# Anderson's bound from overlapping clusters, with boundary terms: 6 electrons in 5 orbitals of formamidine with its H4–N1–C–N3 dihedral at 60°

Formamidine (CH₄N₂, SMILES NC=N, with its heavy atoms numbered from the left), turned about its N1–C bond so that the dihedral H4–N1–C–N3 is 60° (from 8°). Bond lengths in Å: C–N3 1.26; N1–H4 1.01. We keep 6 electrons in 5 atom-centred combinations of RHF/6-31G* orbitals, and freeze the other 18. They are 1 = sp(N1→H4), 2 = s(H4), 3 = p(N1), 4 = p(C), 5 = p(N3). Only the Coulomb integrals (pp|qq) and the larger exchange integrals (pq|pq) are kept, and the mean field of the others is included in h. Off-diagonal elements of h that are smaller than 40 millihartree are dropped.

H = Σ h_pq E_pq + ½ Σ (pq|rs) (E_pq E_rs − δ_qr E_ps), where E_pq = a†_p↑ a_q↑ + a†_p↓ a_q↓. It is defined by these rounded integrals, in units of 5 millihartree, with h_pq = h_qp and (pq|rs) = (qp|rs) = (rs|pq). Any others are zero.
h11 = −610, h22 = −420, h33 = −536, h44 = −391, h55 = −341, h12 = −88, h14 = −20, h34 = −11, h45 = −34
(11|11) = 191, (11|22) = 107, (11|33) = 134, (11|44) = 64, (11|55) = 43, (22|22) = 160, (22|33) = 79, (22|44) = 48, (22|55) = 37, (33|33) = 130, (33|44) = 65, (33|55) = 44, (44|44) = 125, (44|55) = 73, (55|55) = 143
(13|13) = 13

Proved bounds are rounded outwards, and the gaps between them come from the printed numbers. Means, estimates and other approximate numbers below are rounded one at a time, so a list of them can miss its exact total in the last digit, and one that shows as zero may just be small. The bounds and gains that are used to compare choices come from unrounded coefficients, so a proof with rounded ones can differ from them. Choices that are combined are tuned again together, so their gains do not simply add.

The aim is to bound the lowest energy E of 6 electrons from below. If H is a sum of terms H_c on small clusters, and each has the lowest level e_c, then every H_c − e_c is a sum of squares, and E ≥ Σ e_c. Let z1 = E_11 − 1 be the excess of electrons in orbital 1, S1 its spin, T12 = E_12 + E_21 a hop and P12 = (E_12² + E_21²)/2 a pair hop, and so on.

## A trial state

For an upper bound use a Gutzwiller state ψ. Start from the determinant with these molecular orbitals, given as unnormalized combinations of orbitals 1 to 5:
two electrons in each of (50, 41, 0, 5, −2), (0, 0, 50, 3, −3) and (1, −2, 0, 28, 50)
Expand it in occupations of the original orbitals, and multiply each term by g_p for every doubly occupied p, with g = (0.9, 0.75, 0.7, 0.95, 0.45).
Summing exactly over its determinants gives ⟨z⟩ ≈ (0.22, −0.23, 0.98, −0.11, 0.13) and E ≤ −1900.56.

## Making H short-ranged

Choose a few clusters so that every hop and exchange integral lies in one, preferring those whose couplings are strong and share an orbital: A = {1, 2, 3}, B = {1, 2, 4}, C = {1, 3, 4} and D = {1, 4, 5}. We allow at most four clusters of three orbitals, and stop sooner if an extra one would add little in that respect.
In terms of the z, H has the constant −1610.5, the linear terms −173 z1 − 69 z2 − 155.5 z3 − 78.5 z4 − 72.5 z5, and the repulsion ½ Σ J_pq z_p z_q, with J_pq = (pp|qq) − ½ (pq|pq) for p ≠ q and J_pp = (pp|pp). An exchange integral also contributes (pq|pq)(P_pq − 2 S_p·S_q). The repulsion reaches beyond the clusters, so split it into a part that fits inside them and a long-ranged part W(z) that is a sum of squares when the charges add up to zero. The more is kept inside, the less is lost with W. Tuned numerically for clusters that share each term equally, and rounded, the part inside is
3.3 z1² + 35.7 z2² + 15.3 z3² + 22.1 z4² + 54.8 z5² − 28.6 z1 z2 − 13.2 z1 z3 − 38 z1 z4 − 32.4 z1 z5 − 14.9 z2 z3 − 15.2 z2 z4 − 5.1 z3 z4 + 16.1 z4 z5
Exact elimination shows that the rest, W, is nonnegative for charges that add up to zero. So W(z − m) ≥ 0 for m = (0.2, −0.2, 1, −0.1, 0.1), which is near ⟨z⟩ and has the same sum as z. Dropping that square leaves W(z) − W(z − m), which has at most a constant and terms that are linear in z. Since Σ z = 1, we can also take a tuned chemical potential μ = −20.1 from every linear term and put it in the constant, which matters because the number of electrons in a cluster is not fixed. Then
H ≥ −1687.08 − 5.1 z1 + 51.78 z2 − 29.25 z3 + 17.07 z4 − 3.07 z5 + 3.3 z1² + 35.7 z2² + 15.3 z3² + 22.1 z4² + 54.8 z5² − 28.6 z1 z2 − 13.2 z1 z3 − 38 z1 z4 − 32.4 z1 z5 − 14.9 z2 z3 − 15.2 z2 z4 − 5.1 z3 z4 + 16.1 z4 z5 − 88 T12 − 26 S1·S3 + 13 P13 − 20 T14 − 11 T34 − 34 T45

## Equal shares

Divide each term about equally among the clusters that contain it:
HA = −1.3 z1 + 25.9 z2 − 14.6 z3 + 0.8 z1² + 17.9 z2² + 7.7 z3² − 14.3 z1 z2 − 44 T12 − 6.6 z1 z3 − 13 S1·S3 + 6.5 P13 − 14.9 z2 z3
HB = −1.3 z1 + 25.88 z2 + 5.7 z4 + 0.8 z1² + 17.8 z2² + 7.4 z4² − 14.3 z1 z2 − 44 T12 − 12.7 z1 z4 − 6.7 T14 − 15.2 z2 z4
HC = −1.3 z1 − 14.65 z3 + 5.7 z4 + 0.8 z1² + 7.6 z3² + 7.4 z4² − 6.6 z1 z3 − 13 S1·S3 + 6.5 P13 − 12.7 z1 z4 − 6.7 T14 − 5.1 z3 z4 − 11 T34
HD = −1.2 z1 + 5.67 z4 − 3.07 z5 + 0.9 z1² + 7.3 z4² + 54.8 z5² − 12.6 z1 z4 − 6.6 T14 − 32.4 z1 z5 + 16.1 z4 z5 − 34 T45

| cluster | lowest level, rounded down, with its three best numbers of electrons |
| --- | --- |
| A | −55.86 with 2 (singlet); −76.09 with 3 (doublet); −81.35 with 4 (singlet) |
| B | −76.67 with 2 (singlet); −76.68 with 3 (doublet); −63.35 with 4 (singlet) |
| C | −21.68 with 3 (doublet); −21.72 with 4 (singlet); −21.73 with 5 (doublet) |
| D | −48.46 with 2 (singlet); −49.84 with 3 (doublet); −53.13 with 4 (singlet) |

So E ≥ −1687.08 − 81.35 − 76.68 − 21.73 − 53.13 = −1919.97.

## Where the clusters disagree

The bound can be low because we dropped a square, or because the separate ground states of the clusters fail to fit together into one state of all the electrons. To fit, they must at least agree about the orbitals that they share. We compare seven types of operator on those orbitals: charges, squared charges, products of charges, hops, spin couplings, pair hops and hops times charges, by which we mean (z_p + z_q) T_pq. Here are the means in those ground states, for up to three operators of each type, on which they differ most.

| operator | in each cluster | in ψ |
| --- | --- | --- |
| z1 | 0.14 in A, 0.20 in B, 0.94 in C, 0.98 in D | 0.22 |
| z3 | 1.00 in A, 0.81 in C | 0.98 |
| z4 | 0.00 in B, 0.26 in C, −0.19 in D | −0.11 |
| z1² | 0.42 in A, 0.44 in B, 0.94 in C, 0.98 in D | 0.44 |
| z3² | 1.00 in A, 0.81 in C | 0.98 |
| z4² | 0.01 in B, 0.26 in C, 0.39 in D | 0.33 |
| T12 | 1.95 in A, 1.91 in B | 1.90 |
| z1 z3 | 0.14 in A, 0.74 in C | 0.22 |
| T13 | 0.00 in A, −0.22 in C | −0.02 |
| (z1 + z3) T13 | 0.00 in A, −0.22 in C | −0.01 |
| z1 z4 | −0.01 in B, 0.19 in C, −0.21 in D | −0.03 |
| T14 | 0.23 in B, 0.44 in C, 0.33 in D | 0.25 |
| (z1 + z4) T14 | 0.05 in B, 0.44 in C, 0.19 in D | 0.02 |

Adding x times an operator to one cluster and taking it from another leaves the sum unchanged. To first order it raises the bound by x times the difference of the means, so it should be added where its mean is larger. But that holds only until another level of a cluster becomes its lowest, which can be almost at once, as tuning μ tends to leave two levels nearly tied. So the means are only a guide. Even operators that aren't in H can be moved.

Here is the bound when some types of operator may be moved in the best way, with μ and the split of the repulsion tuned again each time (computed, not proved). With exactly equal shares it is about −1919.91, and all the types together would give about −1901.67. To find which of them matter, add them one at a time, best first. Stop at four, or once all the rest would gain less than 1 millihartree or 8% of the remaining gap to the upper bound. Besides rounding, two things can make a proof fall short of these bounds: its tuning favours small coefficients, and leaves W a safety margin.

Alone: charges, −1910.74; squared charges, −1913.40; products of charges, −1917.28; hops, −1917.56; spin couplings, −1918.71; pair hops, −1919.67; hops times charges, −1918.54. Take the charges.

Adding next: squared charges, −1909.32; products of charges, −1910.09; hops, −1905.66; spin couplings, −1908.59; pair hops, −1909.04; hops times charges, −1910.11. Take the hops.

Adding next: squared charges, −1902.56; products of charges, −1902.60; spin couplings, −1904.85; pair hops, −1905.10; hops times charges, −1905.59. Take the squared charges.

Adding next: products of charges, −1901.90; spin couplings, −1902.48; pair hops, −1902.51; hops times charges, −1902.49. Take the products of charges.

## A second bound

Tuned again for that choice, and rounded, the part inside is
22.9 z1² + 45.6 z2² + 23.6 z3² + 19.9 z4² + 68.9 z5² + 13.5 z1 z3 − 51.2 z1 z4 − 32.2 z1 z5 + 3.2 z2 z3 − 29 z2 z4 − 19 z3 z4 + 27.8 z4 z5
Exact elimination shows that the new W is also nonnegative for charges that add up to zero. With the same m, and μ = 9.6,
H ≥ −1645.94 − 64.96 z1 + 0.84 z2 − 78.66 z3 − 0.46 z4 − 34.46 z5 + 22.9 z1² + 45.6 z2² + 23.6 z3² + 19.9 z4² + 68.9 z5² + 13.5 z1 z3 − 51.2 z1 z4 − 32.2 z1 z5 + 3.2 z2 z3 − 29 z2 z4 − 19 z3 z4 + 27.8 z4 z5 − 88 T12 − 26 S1·S3 + 13 P13 − 20 T14 − 11 T34 − 34 T45

Letting the charges, hops, squared charges and products of charges move, and rounding, gives
HA = −5.3 z1 + 0.4 z2 − 29.3 z3 − 1.1 z1² + 3.8 z2² + 27 z3² − 3 T12 + 6.6 z1 z3 − 13 S1·S3 + 6.5 P13 + 3.2 z2 z3
HB = −53.9 z1 + 0.44 z2 − 0.6 z4 + 23.2 z1² + 41.8 z2² + 0.6 z4² − 85 T12 − 24.6 z1 z4 − 14.1 T14 − 29 z2 z4
HC = −7 z1 − 49.36 z3 + 16.7 z4 + 0.3 z1² − 3.4 z3² + 0.8 z4² + 6.9 z1 z3 − 13 S1·S3 + 6.5 P13 − 0.4 z1 z4 − 0.1 T14 − 19 z3 z4 − 11 T34
HD = 1.24 z1 − 16.56 z4 − 34.46 z5 + 0.5 z1² + 18.5 z4² + 68.9 z5² − 26.2 z1 z4 − 5.8 T14 − 32.2 z1 z5 + 27.8 z4 z5 − 34 T45

| cluster | lowest level, rounded down, with its three best numbers of electrons |
| --- | --- |
| A | −5.27 with 2 (singlet); −7.46 with 3 (doublet); −7.47 with 4 (triplet) |
| B | −148.21 with 2 (singlet); −148.13 with 3 (doublet); −148.14 with 4 (singlet) |
| C | −54.49 with 2 (singlet); −54.52 with 4 (triplet); −54.48 with 5 (doublet) |
| D | −46.06 with 2 (singlet); −45.89 with 3 (doublet); −45.86 with 5 (doublet) |

So E ≥ −1645.94 − 7.47 − 148.21 − 54.52 − 46.06 = −1902.2.

The lower bound is at most 1.64 below the upper bound. Evaluating each nonnegative part in ψ shows where that slack lies.

| part | slack |
| --- | --- |
| the dropped square W(z − m) | 0.00 |
| cluster A, above its lowest level | 0.16 |
| cluster B, above its lowest level | 0.31 |
| cluster C, above its lowest level | 0.37 |
| cluster D, above its lowest level | 0.80 |

## Result

So −1902.20 ≤ E ≤ −1900.56 is proved for this Hamiltonian. The window is 1.64 wide (about 8.2 millihartree). Diagonalizing in floating point gives E ≈ −1900.78, which isn't part of the proof.

# The same method for 6 electrons in 5 orbitals of the triplet C=C[C]S

The triplet C₃H₄S (SMILES C=C[C]S, with its heavy atoms numbered from the left). Bond lengths in Å: C1–C2 1.37; C2–C3 1.36. We keep 6 electrons in 5 atom-centred combinations of ROHF/6-31G* orbitals of the triplet, and freeze the other 32. They are 1 = p(C1), 2 = p(C2), 3 = p(C3), 4 = p(S), 5 = sp(C3). Only the Coulomb integrals (pp|qq) and the larger exchange integrals (pq|pq) are kept, and the mean field of the others is included in h. Off-diagonal elements of h that are smaller than 30 millihartree are dropped.

H = Σ h_pq E_pq + ½ Σ (pq|rs) (E_pq E_rs − δ_qr E_ps), where E_pq = a†_p↑ a_q↑ + a†_p↓ a_q↓. It is defined by these rounded integrals, in units of 5 millihartree, with h_pq = h_qp and (pq|rs) = (qp|rs) = (rs|pq). Any others are zero.
h11 = −274, h22 = −339, h33 = −393, h44 = −336, h55 = −395, h12 = −29, h23 = −29, h34 = −15, h45 = −10
(11|11) = 116, (11|22) = 66, (11|33) = 41, (11|44) = 25, (11|55) = 41, (22|22) = 126, (22|33) = 65, (22|44) = 35, (22|55) = 61, (33|33) = 117, (33|44) = 54, (33|55) = 101, (44|44) = 94, (44|55) = 52, (55|55) = 116
(35|35) = 8

The aim is to bound the lowest energy E of 6 electrons from below.

## A trial state

For an upper bound use a Gutzwiller state ψ. Start from the determinant with these molecular orbitals, given as unnormalized combinations of orbitals 1 to 5:
two electrons in each of (20, 17, 15, −1, 0) and (−2, 0, 5, 20, 3)
one up electron in each of (1, 0, −1, −3, 20) and (−16, 1, 20, −7, 1)
Expand it in occupations of the original orbitals, and multiply each term by g_p for every doubly occupied p, with g = (0.45, 0.9, 0.5, 0.8, 1).
Summing exactly over its determinants gives ⟨z⟩ ≈ (0.03, −0.03, 0.04, 0.93, 0.03) and E ≤ −1335.85.

## Making H short-ranged

Choose a few clusters so that every hop and exchange integral lies in one, preferring those whose couplings are strong and share an orbital: A = {1, 2, 3}, B = {2, 3, 4}, C = {2, 3, 5} and D = {3, 4, 5}. We allow at most four clusters of three orbitals, and stop sooner if an extra one would add little in that respect.
In terms of the z, H has the constant −1200, the linear terms −43 z1 − 49 z2 − 77.5 z3 − 123 z4 − 86 z5, and the repulsion ½ Σ J_pq z_p z_q, with J_pq = (pp|qq) − ½ (pq|pq) for p ≠ q and J_pp = (pp|pp). An exchange integral also contributes (pq|pq)(P_pq − 2 S_p·S_q). The repulsion reaches beyond the clusters, so split it into a part that fits inside them and a long-ranged part W(z) that is a sum of squares when the charges add up to zero. Tuned numerically for clusters that share each term equally, and rounded, the part inside is
36.5 z1² + 8.5 z2² + 10.2 z3² + 22 z4² + 28.6 z5² − 8.8 z1 z2 − 27.8 z1 z3 − 33.8 z2 z3 − 12.5 z2 z4 − 5.5 z2 z5 − 5.6 z3 z4 + 24.2 z3 z5
Exact elimination shows that the rest, W, is nonnegative for charges that add up to zero. So W(z − m) ≥ 0 for m = (0, 0, 0.1, 0.9, 0), which is near ⟨z⟩ and has the same sum as z. Dropping that square leaves W(z) − W(z − m), which has at most a constant and terms that are linear in z. Since Σ z = 1, we can also take a tuned chemical potential μ = −14.5 from every linear term and put it in the constant, which matters because the number of electrons in a cluster is not fixed. Then
H ≥ −1240.597 + 0.88 z1 + 18.13 z2 + 0.3 z3 − 57.54 z4 − 17.42 z5 + 36.5 z1² + 8.5 z2² + 10.2 z3² + 22 z4² + 28.6 z5² − 8.8 z1 z2 − 27.8 z1 z3 − 33.8 z2 z3 − 12.5 z2 z4 − 5.5 z2 z5 − 5.6 z3 z4 + 24.2 z3 z5 − 29 T12 − 29 T23 − 15 T34 − 16 S3·S5 + 8 P35 − 10 T45

## Equal shares

Divide each term about equally among the clusters that contain it:
HA = 0.88 z1 + 6 z2 + 0.1 z3 + 36.5 z1² + 2.8 z2² + 2.5 z3² − 8.8 z1 z2 − 29 T12 − 27.8 z1 z3 − 11.3 z2 z3 − 9.7 T23
HB = 6 z2 + 0.1 z3 − 28.8 z4 + 2.8 z2² + 2.5 z3² + 11 z4² − 11.3 z2 z3 − 9.7 T23 − 12.5 z2 z4 − 2.8 z3 z4 − 7.5 T34
HC = 6.13 z2 + 0.1 z3 − 8.7 z5 + 2.9 z2² + 2.5 z3² + 14.3 z5² − 11.2 z2 z3 − 9.6 T23 − 5.5 z2 z5 + 12.1 z3 z5 − 8 S3·S5 + 4 P35
HD = −28.74 z4 − 8.72 z5 + 2.7 z3² + 11 z4² + 14.3 z5² − 2.8 z3 z4 − 7.5 T34 + 12.1 z3 z5 − 8 S3·S5 + 4 P35 − 10 T45

| cluster | lowest level, rounded down, with its three best numbers of electrons |
| --- | --- |
| A | −41.34 with 2 (singlet); −41.23 with 3 (doublet); −41.24 with 4 (singlet) |
| B | −32.96 with 4 (singlet); −30.73 with 5 (doublet); −33 with 6 (singlet) |
| C | −12.03 with 1 (doublet); −13.69 with 2 (singlet); −13.47 with 3 (doublet) |
| D | −24.86 with 3 (doublet); −25.04 with 4 (triplet); −20.74 with 5 (doublet) |

So E ≥ −1240.597 − 41.34 − 33 − 13.69 − 25.04 = −1353.667.

## Where the clusters disagree

The bound can be low because we dropped a square, or because the separate ground states of the clusters fail to fit together into one state of all the electrons. Here are the means in those ground states, for up to three operators of each type, on which they differ most.

| operator | in each cluster | in ψ |
| --- | --- | --- |
| z2 | −0.04 in A, 1.00 in B, −1.00 in C | −0.03 |
| z3 | −0.83 in A, 1.00 in B, −0.94 in C, 0.06 in D | 0.04 |
| z5 | 0.94 in C, 0.09 in D | 0.03 |
| z2² | 0.39 in A, 1.00 in B, 1.00 in C | 0.35 |
| z3² | 0.83 in A, 1.00 in B, 1.00 in C, 0.06 in D | 0.20 |
| z5² | 1.00 in C, 0.09 in D | 0.03 |
| z2 z3 | −0.09 in A, 1.00 in B, 0.94 in C | −0.14 |
| T23 | 0.80 in A, 0.00 in B, 0.03 in C | 1.13 |
| S2·S3 | −0.03 in A, 0.00 in B, 0.00 in C | −0.23 |
| (z2 + z3) T23 | −0.53 in A, 0.00 in B, 0.00 in C | 0.01 |
| z3 z4 | 1.00 in B, 0.00 in D | 0.02 |
| T34 | 0.00 in B, 0.46 in D | 0.33 |
| (z3 + z4) T34 | 0.00 in B, 0.46 in D | 0.25 |
| z3 z5 | −1.00 in C, 0.00 in D | 0.00 |
| T35 | 0.00 in C, 0.15 in D | 0.07 |
| S3·S5 | 0.00 in C, 0.21 in D | 0.16 |
| P35 | −0.32 in C, 0.00 in D | 0.00 |
| (z3 + z5) T35 | 0.00 in C, 0.15 in D | 0.04 |

Here is the bound when some types of operator may be moved in the best way, with μ and the split of the repulsion tuned again each time (computed, not proved). With exactly equal shares it is about −1353.19, and all the types together would give about −1337.83.

Alone: charges, −1350.14; squared charges, −1351.53; products of charges, −1351.49; hops, −1346.42; spin couplings, −1347.47; pair hops, −1350.01; hops times charges, −1352.31. Take the hops.

Adding next: charges, −1343.37; squared charges, −1340.36; products of charges, −1344.39; spin couplings, −1344.19; pair hops, −1345.10; hops times charges, −1345.77. Take the squared charges.

Adding next: charges, −1339.07; products of charges, −1339.22; spin couplings, −1339.77; pair hops, −1339.94; hops times charges, −1339.99. Take the charges.

Adding next: products of charges, −1338.18; spin couplings, −1338.16; pair hops, −1338.79; hops times charges, −1338.89. Take the spin couplings.

## A second bound

Tuned again for that choice, and rounded, the part inside is
53.4 z1² + 39.2 z2² + 7.7 z3² + 26.4 z4² + 21.4 z5² + 37.7 z1 z2 − 14.3 z1 z3 − 9.6 z2 z3 − 9.3 z2 z4 + 0.7 z2 z5 − 17.3 z3 z4 + 9.7 z3 z5 − 4.9 z4 z5
Exact elimination shows that the new W is also nonnegative for charges that add up to zero. With the same m, and μ = −12.5,
H ≥ −1236.111 − 2.47 z1 + 10.83 z2 + 9.33 z3 − 66.29 z4 − 13.56 z5 + 53.4 z1² + 39.2 z2² + 7.7 z3² + 26.4 z4² + 21.4 z5² + 37.7 z1 z2 − 14.3 z1 z3 − 9.6 z2 z3 − 9.3 z2 z4 + 0.7 z2 z5 − 17.3 z3 z4 + 9.7 z3 z5 − 4.9 z4 z5 − 29 T12 − 29 T23 − 15 T34 − 16 S3·S5 + 8 P35 − 10 T45

Letting the hops, squared charges, charges and spin couplings move, and rounding, gives
HA = −2.47 z1 + 1.7 z2 − 0.5 z3 + 53.4 z1² + 37.8 z2² − 3.1 z3² + 37.7 z1 z2 − 29 T12 − 14.3 z1 z3 − 3.2 z2 z3 − 22.5 T23 + 7.8 S2·S3
HB = 8.9 z2 + 6.3 z3 − 21.8 z4 + 0.8 z2² + 7.7 z3² + 13.2 z4² − 3.2 z2 z3 − 3.7 T23 − 4.4 S2·S3 − 9.3 z2 z4 − 8.7 z3 z4 − 5.4 T34 − 6.8 S3·S4
HC = 0.23 z2 − 1.2 z3 − 6.8 z5 + 0.6 z2² + 5.3 z3² + 8.7 z5² − 3.2 z2 z3 − 2.8 T23 − 3.4 S2·S3 + 0.7 z2 z5 + 4.8 z3 z5 + 4 P35
HD = 4.73 z3 − 44.49 z4 − 6.76 z5 − 2.2 z3² + 13.2 z4² + 12.7 z5² − 8.6 z3 z4 − 9.6 T34 + 6.8 S3·S4 + 4.9 z3 z5 − 16 S3·S5 + 4 P35 − 4.9 z4 z5 − 10 T45

| cluster | lowest level, rounded down, with its three best numbers of electrons |
| --- | --- |
| A | −48.91 with 2 (singlet); −50.79 with 3 (doublet); −50.74 with 4 (singlet) |
| B | −10.97 with 2 (triplet); −10.95 with 3 (doublet); −10.97 with 4 (singlet) |
| C | −0.78 with 2 (singlet); −0.85 with 3 (doublet); −0.78 with 4 (singlet) |
| D | −39.65 with 3 (doublet); −39.63 with 4 (singlet); −39.68 with 5 (doublet) |

So E ≥ −1236.111 − 50.79 − 10.97 − 0.85 − 39.68 = −1338.401.

The lower bound is at most 2.56 below the upper bound.

| part | slack |
| --- | --- |
| the dropped square W(z − m) | 0.04 |
| cluster A, above its lowest level | 0.70 |
| cluster B, above its lowest level | 0.47 |
| cluster C, above its lowest level | 0.22 |
| cluster D, above its lowest level | 1.12 |
| rounding of the total and of the rows above | 0.01 |

## Result

So, rounding outwards, −1338.41 ≤ E ≤ −1335.85 is proved for this Hamiltonian. The window is 2.56 wide (about 13 millihartree). Diagonalizing in floating point gives E ≈ −1336.54, which isn't part of the proof.

# The same method for 8 electrons in 6 orbitals of cytosine

Cytosine (C₄H₅N₃O, SMILES Nc1cc[nH]c(=O)n1, with its heavy atoms numbered from the left). Bond lengths in Å: C6–O 1.21; C2–N8 1.31. We keep 8 electrons in 6 atom-centred combinations of RHF/6-31G orbitals, and freeze the other 50. They are 1 = sp(O), 2 = sp(N8), 3 = p(C6), 4 = p(O), 5 = p(C2), 6 = p(N8). Only the Coulomb integrals (pp|qq) and the larger exchange integrals (pq|pq) are kept, and the mean field of the others is included in h. Off-diagonal elements of h that are smaller than 30 millihartree are dropped.

H = Σ h_pq E_pq + ½ Σ (pq|rs) (E_pq E_rs − δ_qr E_ps), where E_pq = a†_p↑ a_q↑ + a†_p↓ a_q↓. It is defined by these rounded integrals, in units of 10 millihartree, with h_pq = h_qp and (pq|rs) = (qp|rs) = (rs|pq). Any others are zero.
h11 = −364, h22 = −312, h33 = −256, h44 = −330, h55 = −171, h66 = −296, h34 = −18, h36 = −16, h46 = 3, h56 = −17
(11|11) = 87, (11|22) = 20, (11|33) = 32, (11|44) = 74, (11|55) = 14, (11|66) = 20, (22|22) = 73, (22|33) = 30, (22|44) = 22, (22|55) = 30, (22|66) = 62, (33|33) = 62, (33|44) = 36, (33|55) = 21, (33|66) = 33, (44|44) = 80, (44|55) = 15, (44|66) = 22, (55|55) = 56, (55|66) = 33, (66|66) = 70
(14|14) = 12, (26|26) = 7

The aim is to bound the lowest energy E of 8 electrons from below.

## A trial state

For an upper bound use a Gutzwiller state ψ. Start from the determinant with these molecular orbitals, given as unnormalized combinations of orbitals 1 to 6:
two electrons in each of (1, 0, 0, 0, 0, 0), (0, 1, 0, 0, 0, 0), (0, 0, 8, 20, −2, −1) and (0, 0, 7, −1, 11, 20)
Expand it in occupations of the original orbitals, and multiply each term by g_p for every doubly occupied p, with g = (1, 1, 0.9, 0.5, 0.65, 0.8).
Summing exactly over its determinants gives ⟨z⟩ ≈ (1.00, 1.00, −0.24, 0.38, −0.49, 0.35) and E ≤ −1518.08.

## Making H short-ranged

Choose a few clusters so that every hop and exchange integral lies in one, preferring those whose couplings are strong and share an orbital: A = {1, 3, 4}, B = {2, 5, 6}, C = {3, 4, 6} and D = {3, 5, 6}. We allow at most four clusters of three orbitals, and stop sooner if an extra one would add little in that respect.
In terms of the z, H has the constant −1274.5, the linear terms −166.5 z1 − 115 z2 − 73 z3 − 127 z4 − 30 z5 − 94.5 z6, and the repulsion ½ Σ J_pq z_p z_q, with J_pq = (pp|qq) − ½ (pq|pq) for p ≠ q and J_pp = (pp|pp). An exchange integral also contributes (pq|pq)(P_pq − 2 S_p·S_q). The repulsion reaches beyond the clusters, so split it into a part that fits inside them and a long-ranged part W(z) that is a sum of squares when the charges add up to zero. Tuned numerically for clusters that share each term equally, and rounded, the part inside is
−10.7 z1² − 0.2 z2² + 18.5 z3² + 7.4 z4² + 30.8 z5² + 19.1 z6² − 9.4 z1 z3 − 11 z1 z4 + 8.4 z2 z5 + 10.9 z2 z6 − 1.7 z3 z4 + 12.7 z3 z5 + 10.2 z3 z6 − z4 z6 + 21.7 z5 z6
Exact elimination shows that the rest, W, is nonnegative for charges that add up to zero. So W(z − m) ≥ 0 for m = (1, 1, −0.2, 0.4, −0.5, 0.3), which is near ⟨z⟩ and has the same sum as z. Dropping that square leaves W(z) − W(z − m), which has at most a constant and terms that are linear in z. Since Σ z = 2, we can also take a tuned chemical potential μ = −12.3 from every linear term and put it in the constant, which matters because the number of electrons in a cluster is not fixed. Then
H ≥ −1439.558 − 3.48 z1 − 3.02 z2 + 23.47 z3 + 4.24 z4 + 28.43 z5 − 6.07 z6 − 10.7 z1² − 0.2 z2² + 18.5 z3² + 7.4 z4² + 30.8 z5² + 19.1 z6² − 9.4 z1 z3 − 11 z1 z4 + 8.4 z2 z5 + 10.9 z2 z6 − 1.7 z3 z4 + 12.7 z3 z5 + 10.2 z3 z6 − z4 z6 + 21.7 z5 z6 − 24 S1·S4 + 12 P14 − 14 S2·S6 + 7 P26 − 18 T34 − 16 T36 + 3 T46 − 17 T56

## Equal shares

Divide each term about equally among the clusters that contain it:
HA = −3.48 z1 + 7.8 z3 + 2.1 z4 − 10.7 z1² + 6.2 z3² + 3.7 z4² − 9.4 z1 z3 − 11 z1 z4 − 24 S1·S4 + 12 P14 − 0.8 z3 z4 − 9 T34
HB = −3.02 z2 + 14.2 z5 − 2 z6 − 0.2 z2² + 15.4 z5² + 6.4 z6² + 8.4 z2 z5 + 10.9 z2 z6 − 14 S2·S6 + 7 P26 + 10.8 z5 z6 − 8.5 T56
HC = 7.8 z3 + 2.14 z4 − 2 z6 + 6.2 z3² + 3.7 z4² + 6.4 z6² − 0.9 z3 z4 − 9 T34 + 5.1 z3 z6 − 8 T36 − z4 z6 + 3 T46
HD = 7.87 z3 + 14.23 z5 − 2.07 z6 + 6.1 z3² + 15.4 z5² + 6.3 z6² + 12.7 z3 z5 + 5.1 z3 z6 − 8 T36 + 10.9 z5 z6 − 8.5 T56

| cluster | lowest level, rounded down, with its three best numbers of electrons |
| --- | --- |
| A | −28.42 with 0 (singlet); −26.46 with 1 (doublet); −28.64 with 4 (singlet) |
| B | −16.85 with 2 (singlet); −18.46 with 3 (doublet); −18.46 with 4 (singlet) |
| C | −15.35 with 2 (singlet); −19.49 with 3 (doublet); −19.5 with 4 (singlet) |
| D | −21.26 with 2 (singlet); −21.25 with 3 (doublet); −9.35 with 4 (singlet) |

So E ≥ −1439.558 − 28.64 − 18.46 − 19.5 − 21.26 = −1527.418.

## Where the clusters disagree

The bound can be low because we dropped a square, or because the separate ground states of the clusters fail to fit together into one state of all the electrons. Here are the means in those ground states, for up to three operators of each type, on which they differ most.

| operator | in each cluster | in ψ |
| --- | --- | --- |
| z3 | −0.19 in A, −0.15 in C, −0.66 in D | −0.24 |
| z4 | 0.20 in A, 0.54 in C | 0.38 |
| z6 | 0.41 in B, 0.61 in C, 0.18 in D | 0.35 |
| z3² | 0.41 in A, 0.45 in C, 0.70 in D | 0.43 |
| z4² | 0.41 in A, 0.60 in C | 0.45 |
| z6² | 0.50 in B, 0.66 in C, 0.45 in D | 0.48 |
| z3 z4 | −0.40 in A, −0.31 in C | −0.35 |
| T34 | 1.90 in A, 1.44 in C | 1.63 |
| S3·S4 | −0.44 in A, −0.23 in C | −0.36 |
| P34 | 0.36 in A, 0.20 in C | 0.22 |
| (z3 + z4) T34 | 0.00 in A, 0.30 in C | 0.13 |
| T36 | 1.32 in C, 1.26 in D | 0.83 |
| (z3 + z6) T36 | 0.34 in C, −0.33 in D | 0.08 |
| z5 z6 | −0.50 in B, −0.33 in D | −0.43 |
| T56 | 1.78 in B, 1.48 in D | 1.58 |
| S5·S6 | −0.37 in B, −0.25 in D | −0.30 |
| P56 | 0.29 in B, 0.20 in D | 0.21 |
| (z5 + z6) T56 | 0.00 in B, −0.27 in D | −0.12 |

Here is the bound when some types of operator may be moved in the best way, with μ and the split of the repulsion tuned again each time (computed, not proved). With exactly equal shares it is about −1527.37, and all the types together would give about −1518.41.

Alone: charges, −1520.74; squared charges, −1526.27; products of charges, −1526.72; hops, −1525.41; spin couplings, −1525.61; pair hops, −1526.83; hops times charges, −1525.72. Take the charges.

Adding next: squared charges, −1520.25; products of charges, −1520.51; hops, −1520.01; spin couplings, −1520.26; pair hops, −1520.61; hops times charges, −1520.63. Take the hops.

Adding next: squared charges, −1518.63; products of charges, −1519.85; spin couplings, −1519.46; pair hops, −1519.54; hops times charges, −1520.00. Take the squared charges.

Adding next: products of charges, −1518.53; spin couplings, −1518.62; pair hops, −1518.62; hops times charges, −1518.54. Take the products of charges.

## A second bound

Tuned again for that choice, and rounded, the part inside is
31.3 z1² + 19.5 z2² + 17.9 z3² + 34.8 z4² + 18 z5² + 17.3 z6² + 15.4 z1 z3 + 59.3 z1 z4 + 3.2 z2 z5 + 24 z2 z6 + 17.8 z3 z4 − 2 z3 z5 + 2.3 z3 z6 − 0.7 z4 z6 + 5.5 z5 z6
Exact elimination shows that the new W is also nonnegative for charges that add up to zero. With the same m, and μ = −11.4,
H ≥ −1345.46 − 111.54 z1 − 49.85 z2 − 15.25 z3 − 85.07 z4 + 21.85 z5 − 28.79 z6 + 31.3 z1² + 19.5 z2² + 17.9 z3² + 34.8 z4² + 18 z5² + 17.3 z6² + 15.4 z1 z3 + 59.3 z1 z4 + 3.2 z2 z5 + 24 z2 z6 + 17.8 z3 z4 − 2 z3 z5 + 2.3 z3 z6 − 0.7 z4 z6 + 5.5 z5 z6 − 24 S1·S4 + 12 P14 − 14 S2·S6 + 7 P26 − 18 T34 − 16 T36 + 3 T46 − 17 T56

Letting the charges, hops, squared charges and products of charges move, and rounding, gives
HA = −111.54 z1 − 15.4 z3 − 60.3 z4 + 31.3 z1² + z4² + 15.4 z1 z3 + 59.3 z1 z4 − 24 S1·S4 + 12 P14
HB = −49.85 z2 − 3.1 z5 − 24.5 z6 + 19.5 z2² + 0.1 z5² + 0.5 z6² + 3.2 z2 z5 + 24 z2 z6 − 14 S2·S6 + 7 P26
HC = 3.3 z3 − 24.77 z4 + 2.9 z6 + 17.9 z3² + 33.8 z4² + 0.6 z6² + 17.8 z3 z4 − 18 T34 + 1.1 z3 z6 − 9 T36 − 0.7 z4 z6 + 3 T46
HD = −3.15 z3 + 24.95 z5 − 7.19 z6 + 17.9 z5² + 16.2 z6² − 2 z3 z5 + 1.2 z3 z6 − 7 T36 + 5.5 z5 z6 − 17 T56

| cluster | lowest level, rounded down, with its three best numbers of electrons |
| --- | --- |
| A | −80.24 with 3 (doublet); −80.24 with 4 (singlet); −80.24 with 6 (singlet) |
| B | −30.35 with 3 (doublet); −30.35 with 4 (singlet); −30.35 with 5 (doublet) |
| C | −29.35 with 2 (singlet); −30.71 with 3 (doublet); −30.7 with 4 (singlet) |
| D | −31.88 with 2 (singlet); −31.86 with 3 (doublet); −31.89 with 4 (singlet) |

So E ≥ −1345.46 − 80.24 − 30.35 − 30.71 − 31.89 = −1518.65.

The lower bound is at most 0.57 below the upper bound.

| part | slack |
| --- | --- |
| the dropped square W(z − m) | 0.10 |
| cluster A, above its lowest level | 0.08 |
| cluster B, above its lowest level | 0.07 |
| cluster C, above its lowest level | 0.21 |
| cluster D, above its lowest level | 0.11 |

## Result

So −1518.65 ≤ E ≤ −1518.08 is proved for this Hamiltonian. The window is 0.57 wide (about 5.7 millihartree). Diagonalizing in floating point gives E ≈ −1518.29, which isn't part of the proof.